A moment hierarchy for Cr₈Ni as a ring of 9

Sites 1…8 are Cr³⁺ (s = 3/2); site 9 is Ni²⁺ (s = 1). H = Σ J Sᵢ·Sⱼ over 9 bonds (model values, cm⁻¹):
J = 14 on 1–9, 8–9
J = 12 on 1–2, 2–3, 3–4, 4–5, 5–6, 6–7, 7–8
It has 196,608 states and 2 site symmetries. Enclose its ground-state energy E₀.

Bounds are rounded outwards (lower ones down, upper ones up). Gaps and percentages come from the printed bounds.

Luttinger–Tisza. As a matrix, J + diag(μ) ⪰ 0 for μ = 20.8 on {1,8}, 22.7 on {2…7} and 35.4 on {9}. Then H + ½Σ μSᵢ² is a sum of squares, and E₀ ≥ −½Σ μ s(s+1) = −½(2×20.8×3.75 + 6×22.7×3.75 + 35.4×2) ≥ −368.78. With s² instead, unentangled states have ⟨H⟩ ≥ −217.73.

Or split H into solvable pieces and their symmetry images, and add up the minima. S(A) sums the spins on the sites A:
  6 S₁·S(2,9) ≥ −6×(3/2)×(5/2 + 1) = −31.5; likewise S₈·S(7,9)
  6 S₂·S(1,3) ≥ −6×(3/2)×(3 + 1) = −36; likewise S₇·S(6,8)
  6 S₃·S(2,4) ≥ −6×(3/2)×(3 + 1) = −36; likewise S₆·S(5,7)
  6 S₄·S(3,5) ≥ −6×(3/2)×(3 + 1) = −36; likewise S₅·S(4,6)
  8 S₉·S(1,8) ≥ −8×1×(3 + 1) = −32
Pairs in several pieces get their full J: 2×6 = 12 on 1–2, 2–3, 3–4, 4–5; 8 + 6 = 14 on 1–9 (and pairs equivalent by symmetry). So E₀ ≥ −2×31.5 − 2×36 − 2×36 − 2×36 − 32 = −311. Luttinger–Tisza's optimum would make 8 S₉·S(1,8) ≈ −40.4, below its minimum.

From above, couple spins of sizes a and b to c (a ⊗ b → c), step by step. In a coupled state Sᵢ acts as gᵢS(A) (projection theorem), with g = 1 at first. Joining A to B adds the energy K times the product S(A)·S(B), where K = Σ J gᵢgⱼ over the bonds between them:
  Align S(6,8) to 3: g = 1/2.
  S(6,8) with S₇, 3 ⊗ 3/2 → 3/2: product (3.75 − 12 − 3.75)/2 = −6, K = 2×12×(1/2) = 12, energy −72; g scales by (12 − 6)/3.75 = 8/5 and −3/5.
  S₁ with S₉, 3/2 ⊗ 1 → 1/2: product (0.75 − 3.75 − 2)/2 = −2.5, K = 14, energy −35; g scales by (3.75 − 2.5)/0.75 = 5/3 and −2/3.
  S₄ with S(6,7,8), 3/2 ⊗ 3/2 → 3: product (12 − 3.75 − 3.75)/2 = 2.25, K = 0, energy 0; g scales by 1/2 and 1/2.
  S(4,6,7,8) with S₅, 3 ⊗ 3/2 → 3/2: product (3.75 − 12 − 3.75)/2 = −6, K = 12×(1/2) + 12×(2/5) = 10.8, energy −64.8; g scales by (12 − 6)/3.75 = 8/5 and −3/5.
  S(1,9) with S₂, 1/2 ⊗ 3/2 → 1: product (2 − 0.75 − 3.75)/2 = −1.25, K = 12×(5/3) = 20, energy −25; g scales by (0.75 − 1.25)/2 = −1/4 and 5/4.
  S(1,2,9) with S(4…8), 1 ⊗ 3/2 → 5/2: product (8.75 − 2 − 3.75)/2 = 1.5, K = 14×(1/6)×(16/25) = 112/75, energy 2.24; g scales by (2 + 1.5)/8.75 = 2/5 and 3/5.
  S(1,2,4…9) with S₃, 5/2 ⊗ 3/2 → 1: product (2 − 8.75 − 3.75)/2 = −5.25, K = 12×(1/2) + 12×(12/25) = 11.76, energy −61.74.
So E₀ ≤ −72 − 35 − 64.8 − 25 + 2.24 − 61.74 = −256.3, with S = 1.

Matrix-product states of spin 0 keeping 10, 30 and 44 multiplets (0.8 s) certify E₀ ≤ −286.01, −286.06 and −286.06. From below, minimize ⟨H⟩ over moments that obey ⟨O†O⟩ ≥ 0 for O in a growing span of operators, and two commutator conditions that any ground state meets. Quadratics are Sᵢ·Sⱼ, Sᵢ×Sⱼ and the symmetric traceless tensors SᵢᵃSⱼᵇ (also with i = j). Gaps are relative to the best trial energy, −286.06:
  the identity and the 9 spins, which is Luttinger–Tisza with the best μ (20 moments, <0.1 s): E₀ ≥ −368.17, gap 29%
  + quadratics on the 9 bonds (122 moments, <0.1 s): E₀ ≥ −294.74, gap 3.0%
  + quadratics on 18 pairs within distance 2 (262 moments, 0.2 s): E₀ ≥ −292.90, gap 2.4%
  + quadratics on all 36 pairs (366 moments, 0.6 s): E₀ ≥ −289.04, gap 1.0%
  + ⟨[H, Sᵢ·Sⱼ×Sₖ]⟩ = 0 (366 moments, 0.5 s): E₀ ≥ −288.86, gap 0.98%
  + ⟨[O†, [H, O]]⟩ ≥ 0 (366 moments, 2 s): E₀ ≥ −288.60, gap 0.89%
  + Sᵢ(Sⱼ·Sₖ) and Sᵢ·Sⱼ×Sₖ on connected sites (798 moments, 3 s): E₀ ≥ −287.03, gap 0.34%
So −31.893 ≤ E₀/9 ≤ −31.784. Entanglement gains at least −217.73 + 286.06 = 68.33 cm⁻¹, and the enclosure's width, 0.97, is 1.4% of that.

The quadratics gain 79.13 in reaching −289.04. That bound falls to −293.92 (6% of the gain lost) without Sᵢ·Sⱼ, falls to −336.20 (60% of the gain lost) without Sᵢ×Sⱼ and falls to −289.19 (under 1% of the gain lost) without the tensors.

Uncertified mean ⟨Sᵢ·Sⱼ⟩ in the last relaxation (trial state in brackets), for 16 of the 36 pairs:
  distance 1: −2.96 (−3.02) on 2 pairs like 1–2, −1.81 (−1.79) on 2 pairs like 1–9, −2.65 (−2.56) on 2 pairs like 2–3, −2.91 (−2.97) on 2 pairs like 3–4, −2.66 (−2.56) on 4–5
  distance 2: 1.62 (1.60) on 2 pairs like 1–3, 1.26 (1.14) on 1–8
  distance 3: −1.20 (−1.29) on 2 pairs like 1–4
  distance 4: 0.42 (0.43) on 2 pairs like 1–5
The pieces' gap of 8.7% arises as the trial state's unrounded correlations give 6 S₁·S(2,9) ≈ −28.8 against −31.5, 6 S₂·S(1,3) ≈ −33.5 against −36, 6 S₃·S(2,4) ≈ −33.2 against −36, 6 S₄·S(3,5) ≈ −33.2 against −36 and 8 S₉·S(1,8) ≈ −28.6 against −32.

With ⟨H⟩ at most the trial energy, quadratics and commutators certify that in any ground state ⟨Sᵢ·Sⱼ⟩ on 4–5 is in [−3, −2.16], out of [−3.75, 2.25]. Likewise S(S+1) ≤ 1.8, so the total spin is 0.